Densest packings on the square bilayer that avoid given separations

The infinite square bilayer consists of the integer points (x, y, z) with z = 0 or 1, with metric R² = x² + y² + z². Each site has an occupation n = 0 or 1. Pairs fall into symmetry classes, and no two particles may form a pair of an excluded class.

class | R² | example | pairs per site
1 | 1 | (0,0,0) to (1,0,0), Δz = 0 | 2
1′ | 1 | (0,0,0) to (0,0,1), Δz = ±1 | 1/2
2′ | 2 | (0,0,0) to (1,1,0), Δz = 0 | 2
4 | 4 | (0,0,0) to (2,0,0) | 2
5′ | 5 | (0,0,0) to (2,0,1), Δz = ±1 | 2

Bound the greatest density θ of this hard-core gas, over all configurations, when the excluded classes are {1, 1′, 2′}, {1, 1′, 2′, 4} or {1, 1′, 2′, 4, 5′}.

An inequality that holds in every state of a small cluster can be averaged over all the cluster's symmetry images. That makes it a linear constraint on θ = ⟨n⟩ in any configuration, periodic or not. Below, a, b, c, … are the values on a cluster's sites, in order, and brackets give the classes of their pairs.

Excluding {1, 1′, 2′}.
On the pair a (0,0,0), b (1,0,0) [excluded], ⟨(1−a)(1−b)⟩ = 1 − 2θ ≥ 0. Hence θ ≤ 1/2.
On the right triangle a (0,0,0), b (1,0,0), c (0,1,0) [all pairs excluded], only one particle fits, so 1 − 3θ ≥ 0. Hence θ ≤ 1/3.
On the square a (0,0,0), b (1,0,0), c (0,1,0), d (1,1,0) [all pairs excluded], only one particle fits, so 1 − 4θ ≥ 0. Hence θ ≤ 1/4.
With particles only at (0,0,0), (0,1,1), with periods (2,0,0), (0,2,0) (8-site cell), θ = 1/4 is attained.

Excluding {1, 1′, 2′, 4}.
On the centred square a (0,−1,0), b (−1,0,0), c (0,0,0), d (1,0,0), e (0,1,0) [all pairs excluded], only one particle fits, so 1 − 5θ ≥ 0. Hence θ ≤ 1/5.
With particles only where 2x − y − z ≡ 0 mod 5 (10-site cell), θ = 1/5 is attained.

Excluding {1, 1′, 2′, 4, 5′}.
On a (0,0,0), b (1,0,0), c (2,0,0), d (0,1,0), e (1,1,0), f (2,1,0), g (0,2,0), k (1,2,0), l (2,2,0), m (1,0,1), o (0,1,1), p (1,1,1), r (2,1,1), s (1,2,1), add these lines, whose means follow the arrows:
  3p − (b + d + e + f + k + m + o + r + s) → −6θ
  em + eo + er + es − (bp + dp + fp + kp) → 0, in a further class 2, with R² = 2
  bo + br + dm + ds + fm + fs + ko + kr − 2(ap + cp + gp + lp) → 0, in a further class 3, with R² = 3
Over 95 allowed states the least sum is −1, so 1 − 6θ ≥ 0. Hence θ ≤ 1/6.
With particles only where 2x − y − z ≡ 0 mod 6 (12-site cell), θ = 1/6 is attained.

excluded classes | sites in the largest cluster that the bound uses | upper bound | packing's density | gap relative to that density
{1, 1′, 2′} | 4 | 1/4 | 1/4 | 0
{1, 1′, 2′, 4} | 5 | 1/5 | 1/5 | 0
{1, 1′, 2′, 4, 5′} | 14 | 1/6 | 1/6 | 0